Magnetization curves of an Ising model on the stuffed kagome lattice, with J₁, J₁′, J₂ and J₂′

The infinite stuffed kagome lattice consists of the integer points (x, y), of type A where x and y are both even and B elsewhere, with metric R² = x² + xy + y². Each site has a spin σ = ±1, and H = Σ J σᵢσⱼ, counting each pair once, with couplings labelled by symmetry class.

class | R² | example | pairs per site
1 | 1 | (0,0) to (1,0), A–B | 3/2
1′ | 1 | (1,0) to (0,1), B–B | 3/2
2 | 3 | (0,0) to (1,1), A–B | 3/2
2′ | 3 | (−1,0) to (0,1), B–B | 3/2

Bound the least energy per site E₀ at each magnetization M from 0 to 1, for (J₁, J₁′, J₂, J₂′) = (8, −7, 1, 1), (8, 3, −1, 3), (4, 2, −2, 3), (4, −1, −2, 2) and (−10, 3, 2, 2).

With spatial averages M = ⟨σ⟩ and C = ⟨σᵢσⱼ⟩, the energy per site is E = (3/2)J₁C₁ + (3/2)J₁′C₁′ + (3/2)J₂C₂ + (3/2)J₂′C₂′. An inequality that holds in every state of a small cluster can be averaged over all the cluster's symmetry images. That makes it a linear constraint on these moments in any configuration, periodic or not. Below, a, b, c, … are the values on a cluster's sites, in order, and brackets give the classes of their pairs. Coexisting domains of two structures attain the chord between their points (M, E). Kanamori's method proves a chord to be E₀ by writing E minus the chord as a sum of nonnegative terms. Overall M = (M_A + 3M_B)/4.

For (8, −7, 1, 1), E = 12C₁ − (21/2)C₁′ + (3/2)C₂ + (3/2)C₂′. A search of periodic cells suggests these structures, with moments (M_A, M_B, C₁, C₁′, C₂, C₂′):
I: σ = +1 on type A and σ = −1 on type B; (1, −1, −1, 1, −1, 1); M = −1/2, E = −45/2
II: σ = −1 on type A and σ = +1 on type B; (−1, 1, −1, 1, −1, 1); M = 1/2, E = −45/2
III: σ = +1 everywhere; (1, 1, 1, 1, 1, 1); M = 1, E = 9/2

On the equilateral triangle a (2,0), b (0,1), c (1,2) [types ABB; ab, ac in class 2; bc in 2′], ⟨(a+b+c)²⟩ = 3 + 4C₂ + 2C₂′ ≥ 1, as the sum is odd, so L₁ = 1 + 2C₂ + C₂′ ≥ 0.
On the triangle a (0,0), b (1,0), c (1,1) [types ABB; ab in 1; bc in 1′; ac in 2], (a+b−c)² ≥ 1 gives L₂ = 1 + C₁ − C₁′ − C₂ ≥ 0.
Chord I–II is exact, as E + 45/2 = (3/2)L₁ + (3/2)L₂ + (21/2)(1 + C₁) + 9(1 − C₁′) ≥ 0.
On (0,0), (1,1) [types AB; in class 2], L₃ = ⟨(1−a)(1−b)⟩ = 1 − M_A − M_B + C₂ ≥ 0.
On (−1,0), (0,1) [types BB; in class 2′], L₄ = ⟨(1−a)(1−b)⟩ = 1 − 2M_B + C₂′ ≥ 0.
On (1,0), (0,1) [types BB; in class 1′], L₅ = ⟨(1−a)(1−b)⟩ = 1 − 2M_B + C₁′ ≥ 0.
Chord II–III is exact, as E − (54M − 99/2) = 12L₂ + (27/2)L₃ + (3/2)L₄ + (3/2)L₅ + 21(1 − M_B) ≥ 0.

So in a field, with energy E − hM, M = 1/2 for 0 < h < 54 and M = 1 for h > 54. A linear program at fixed M also bounds E₀, starting from the range that the one-site moments leave each term alone (Fréchet's inequalities). At the M of II these already give E₀ ≥ −45/2, which it attains. The L add nothing there.

For (8, 3, −1, 3), E = 12C₁ + (9/2)C₁′ − (3/2)C₂ + (9/2)C₂′. The candidates are:
IV: σ = −1 only at (0,0), (1,1), (1,2), (1,3), with periods (2,0), (−2,4) (8-site cell); (0, 0, −1/3, −1/3, 1/3, −1/3); M = 0, E = −15/2
V: σ = −1 only at (0,0), (1,1), (2,1), (1,2), (3,2), (2,3), (3,3), with periods (4,0), (0,4) (16-site 2×2 cell); (1/2, 0, −1/2, 0, 1/2, 0); M = 1/8, E = −27/4
II: M = 1/2, E = −3/2
III: M = 1, E = 39/2

On the sites of L₁, (b+c−a)² ≥ 1 gives L₆ = 1 − 2C₂ + C₂′ ≥ 0.
On (0,0), (1,0), (0,1) [types ABB; ab, ac in 1; bc in 1′], (a+b+c)² ≥ 1 gives L₇ = 1 + 2C₁ + C₁′ ≥ 0.
On the centred triangle a (1,−1), b (−1,0), c (0,0), d (0,1) [types BBAB; ac, bc, cd in 1; ab, ad, bd in 2′], ⟨(a+b+c+d−1)²⟩ = 5 − 2M_A − 6M_B + 6C₁ + 6C₂′ ≥ 1, so L₈ = 2 − M_A − 3M_B + 3C₁ + 3C₂′ ≥ 0.
On the rhombus a (0,0), b (1,0), c (−1,1), d (0,1) [types ABBB; ab, ac, ad in 1; bd, cd in 1′; bc in 2′], ⟨(a+b+c+d−1)²⟩ = 5 − 2M_A − 6M_B + 6C₁ + 4C₁′ + 2C₂′ ≥ 1, so L₉ = 2 − M_A − 3M_B + 3C₁ + 2C₁′ + C₂′ ≥ 0.
Chord IV–V is exact, as E − (6M − 15/2) = (3/4)L₆ + (15/4)L₇ + (9/8)L₈ + (3/8)L₉ ≥ 0.
Chord V–II is exact, as E − (14M − 17/2) = (3/2)L₂ + (1/2)L₈ + 3L₉ ≥ 0.
On (0,0), (1,0) [types AB; in class 1], L₁₀ = ⟨(1−a)(1−b)⟩ = 1 − M_A − M_B + C₁ ≥ 0.
Chord II–III is exact, as E − (42M − 45/2) = (3/2)L₂ + (9/2)L₄ + 6L₅ + (21/2)L₁₀ ≥ 0.
So M = 0 for 0 < h < 6, M = 1/8 for 6 < h < 14, M = 1/2 for 14 < h < 42 and M = 1 for h > 42. At M = 0 the linear program's bound, with Fréchet's inequalities always kept, drops from −15/2 to −17/2 without L₆, −17/2 without L₇, −99/10 without L₈ and −31/4 without L₉. No other single L matters there.

For (4, 2, −2, 3), E = 6C₁ + 3C₁′ − 3C₂ + (9/2)C₂′. The candidates are:
IV: M = 0, E = −11/2
VI: σ = −1 only at (1,1), with periods (2,0), (0,2) (4-site cell); (1, 1/3, 1/3, −1/3, 1/3, −1/3); M = 1/2, E = −3/2
III: M = 1, E = 21/2

Chord IV–VI is exact, as E − (8M − 11/2) = (3/2)L₆ + (1/2)L₈ + (3/2)L₉ ≥ 0.
Chord VI–III is exact, as E − (24M − 27/2) = 3L₄ + 3L₅ + (3/2)L₆ + 6L₁₀ ≥ 0.
So M = 0 for 0 < h < 8, M = 1/2 for 8 < h < 24 and M = 1 for h > 24. At M = 0 the linear program's bound drops from −11/2 to −17/2 without L₆, −69/10 without L₈ and −13/2 without L₉. No other single L matters there.

For (4, −1, −2, 2), E = 6C₁ − (3/2)C₁′ − 3C₂ + 3C₂′. The candidates are:
VII: σ = +1 only at (0,0), (1,1), (2,1), (1,2), (3,2), (2,3), (3,3), with periods (4,0), (0,4) (16-site 2×2 cell); (−1/2, 0, −1/2, 0, 1/2, 0); M = −1/8, E = −9/2
V: M = 1/8, E = −9/2
VIII: σ = −1 only where 2x + y ≡ 0 mod 4 (8-site cell); (0, 2/3, −1/3, 1/3, 1/3, 1/3); M = 1/2, E = −5/2
IX: σ = −1 only at (0,0), (1,1), (4,1), (2,2), (1,4), with periods (6,0), (0,6) (36-site 3×3 cell); (5/9, 7/9, 1/3, 5/9, 7/9, 5/9); M = 13/18, E = 1/2
III: M = 1, E = 9/2

On (−1,0), (0,0), (0,1) [types BAB; ab, bc in 1; ac in 2′], (a+b+c)² ≥ 1 gives L₁₁ = 1 + 2C₁ + C₂′ ≥ 0.
Chord VII–V is exact, as E + 9/2 = (3/2)L₂ + (3/4)L₆ + (9/4)L₁₁ ≥ 0.
On a (0,0), b (1,0), c (2,0), d (2,1), e (0,2) [types ABABA], add these lines, whose means follow the arrows:
  2e − a − 3c → −2M_A
  −3(b + d) → −6M_B
  3(bc + cd) + ab → 7C₁
  −2be − 3de → −5C₂
  3bd → 3C₂′
  ac + ae − 2ce → 0, in a further class 3′, with R² = 4
Over 2⁵ states the least sum is −7, so L₁₂ = 7 − 2M_A − 6M_B + 7C₁ − 5C₂ + 3C₂′ ≥ 0.
Chord V–VIII is exact, as E − ((16/3)M − 31/6) = (7/4)L₂ + (17/24)L₈ + (1/8)L₉ + (1/4)L₁₂ ≥ 0.
On a (0,−1), b (1,−1), c (2,−1), d (−1,0), e (0,0), f (1,0), g (2,0), k (−1,1), l (0,1), m (1,1), o (−1,2), p (0,2) [types BBBBABABBBBA], add:
  −2e − 3(g + p) → −8M_A
  −3(c + o) − 4(b + f + k + l) − 6(a + d + m) → −40M_B
  3(cg + gm + mp + op) + 2(ae + be + de + ef + ek + el) → 24C₁
  2ad → 2C₁′
  −2(bg + fp + gl + kp) − 5(ce + eo) − 6em → −24C₂
  3(cm + mo) + 2(af + ak + bd + bl + dl + fk) → 18C₂′
  2gp − (eg + ep) → 0, in class 3′
  2(ag + dp) − 2(cp + go) → 0, in a further class 4, with R² = 7
Over 2¹² states the least sum is −36, so L₁₃ = 18 − 4M_A − 20M_B + 12C₁ + C₁′ − 12C₂ + 9C₂′ ≥ 0.
Chord VIII–IX is not proved: E − ((27/2)M − 297/32) = (33/16)L₂ + (297/128)L₄ + (63/128)L₅ + (3/64)L₆ + (99/32)L₁₀ + (9/128)L₁₃ ≥ 0 falls 1/32 short, at moments (1/2, 3/4, 1/4, 1/2, 3/4, 1/2) for which no structure was found.
Chord IX–III is exact, as E − ((72/5)M − 99/10) = (12/5)L₂ + (27/10)L₄ + (9/10)L₅ + (3/10)L₆ + (18/5)L₁₀ ≥ 0.
So M = 1/8 for 0 < h < 16/3 and M = 1 for h > 72/5. This leaves out the structures next to an unproved chord. At M = 1/8 the linear program's bound drops from −9/2 to −6 without L₂. No other single L matters there.

For (−10, 3, 2, 2), E = −15C₁ + (9/2)C₁′ + 3C₂ + 3C₂′. The candidates are:
X: σ = +1 only at (0,0), (1,0), (3,0), (0,1), (3,1), (0,3), (1,3), with periods (4,0), (0,4) (16-site 2×2 cell); (−1/2, 0, 1/2, 0, −1/2, 0); M = −1/8, E = −9
XI: σ = −1 only at (0,0), (1,0), (3,0), (0,1), (3,1), (0,3), (1,3), with periods (4,0), (0,4) (16-site 2×2 cell); (1/2, 0, 1/2, 0, −1/2, 0); M = 1/8, E = −9
XII: σ = −1 only at (0,0), (1,0), (3,0), (3,1), (1,3), with periods (4,0), (0,4) (16-site 2×2 cell); (1/2, 1/3, 1/2, 0, −1/6, 0); M = 3/8, E = −8
III: M = 1, E = −9/2

On the sites of L₁₁, (a−b+c)² ≥ 1 gives L₁₄ = 1 − 2C₁ + C₂′ ≥ 0.
On the sites of L₇, (b+c−a)² ≥ 1 gives L₁₅ = 1 − 2C₁ + C₁′ ≥ 0.
On the sites of L₂, (a−b+c)² ≥ 1 gives L₁₆ = 1 − C₁ − C₁′ + C₂ ≥ 0.
Chord X–XI is exact, as E + 9 = (9/8)L₁ + (15/8)L₁₄ + (21/4)L₁₅ + (3/4)L₁₆ ≥ 0.
On a (1,−1), b (0,0), c (1,0), d (2,0), e (0,1) [types BABAB], add:
  b − d → 0
  −(a + e) → −2M_B
  −(ab + bc + be + cd) → −4C₁
  ad + de → 2C₂
  ae → C₂′
Over 2⁵ states the least sum is −3, so L₁₇ = 3 − 2M_B − 4C₁ + 2C₂ + C₂′ ≥ 0.
On a (0,−2), b (1,−2), c (2,−2), d (−1,−1), e (0,−1), f (1,−1), g (2,−1), k (−2,0), l (−1,0), m (0,0), o (1,0), p (2,0), r (−2,1), s (−1,1), t (0,1), u (1,1), v (−2,2), w (−1,2), β (0,2) [types ABABBBBABABABBBBABA], add:
  −(a + c + k + p + v + β) − 8m → −14M_A
  −2(e + f + l + o + s + t) − 5(b + d + g + r + u + w) → −42M_B
  −3(ab + ad + ae + bc + cf + cg + dk + gp + kl + kr + op + pu + rv + sv + tβ + uβ + vw + wβ) − 5(em + fm + lm + mo + ms + mt) → −84C₁
  2(be + bf + de + dl + fg + go + lr + ou + rs + sw + tu + tw) → 24C₁′
  3(bm + dm + gm + mr + mu + mw) + 2(af + al + ce + co + ek + fp + ks + lv + oβ + pt + sβ + tv) → 42C₂
  3(bd + bg + dr + eo + es + fl + ft + gu + lt + os + rw + uw) → 36C₂′
  ag + ar + bk + bp + cd + cu + dv + gβ + kw + pw + rβ + uv − (ao + as + cl + ct + ep + ev + fk + fβ + kt + lβ + ov + ps) → 0, in class 4
Over 2¹⁹ states the least sum is −70, so L₁₈ = 35 − 7M_A − 21M_B − 42C₁ + 12C₁′ + 21C₂ + 18C₂′ ≥ 0.
Chord XI–XII is exact, as E − (4M − 19/2) = (9/16)L₃ + (21/16)L₁₄ + (15/4)L₁₅ + (9/16)L₁₇ + (1/16)L₁₈ ≥ 0.
On the sites of L₈, ⟨(a+b−c+d−1)²⟩ = 5 + 2M_A − 6M_B − 6C₁ + 6C₂′ ≥ 1, so L₁₉ = 2 + M_A − 3M_B − 3C₁ + 3C₂′ ≥ 0.
Chord XII–III is exact, as E − ((28/5)M − 101/10) = (9/5)L₃ + (6/5)L₁₄ + (9/2)L₁₅ + (3/5)L₁₇ + (2/5)L₁₉ ≥ 0.
So M = 1/8 for 0 < h < 4, M = 3/8 for 4 < h < 28/5 and M = 1 for h > 28/5. At M = 1/8 the linear program's bound drops from −9 to −503/54 without L₁₄ and −15 without L₁₅. No other single L matters there.

The searches whose results were kept took 1 s.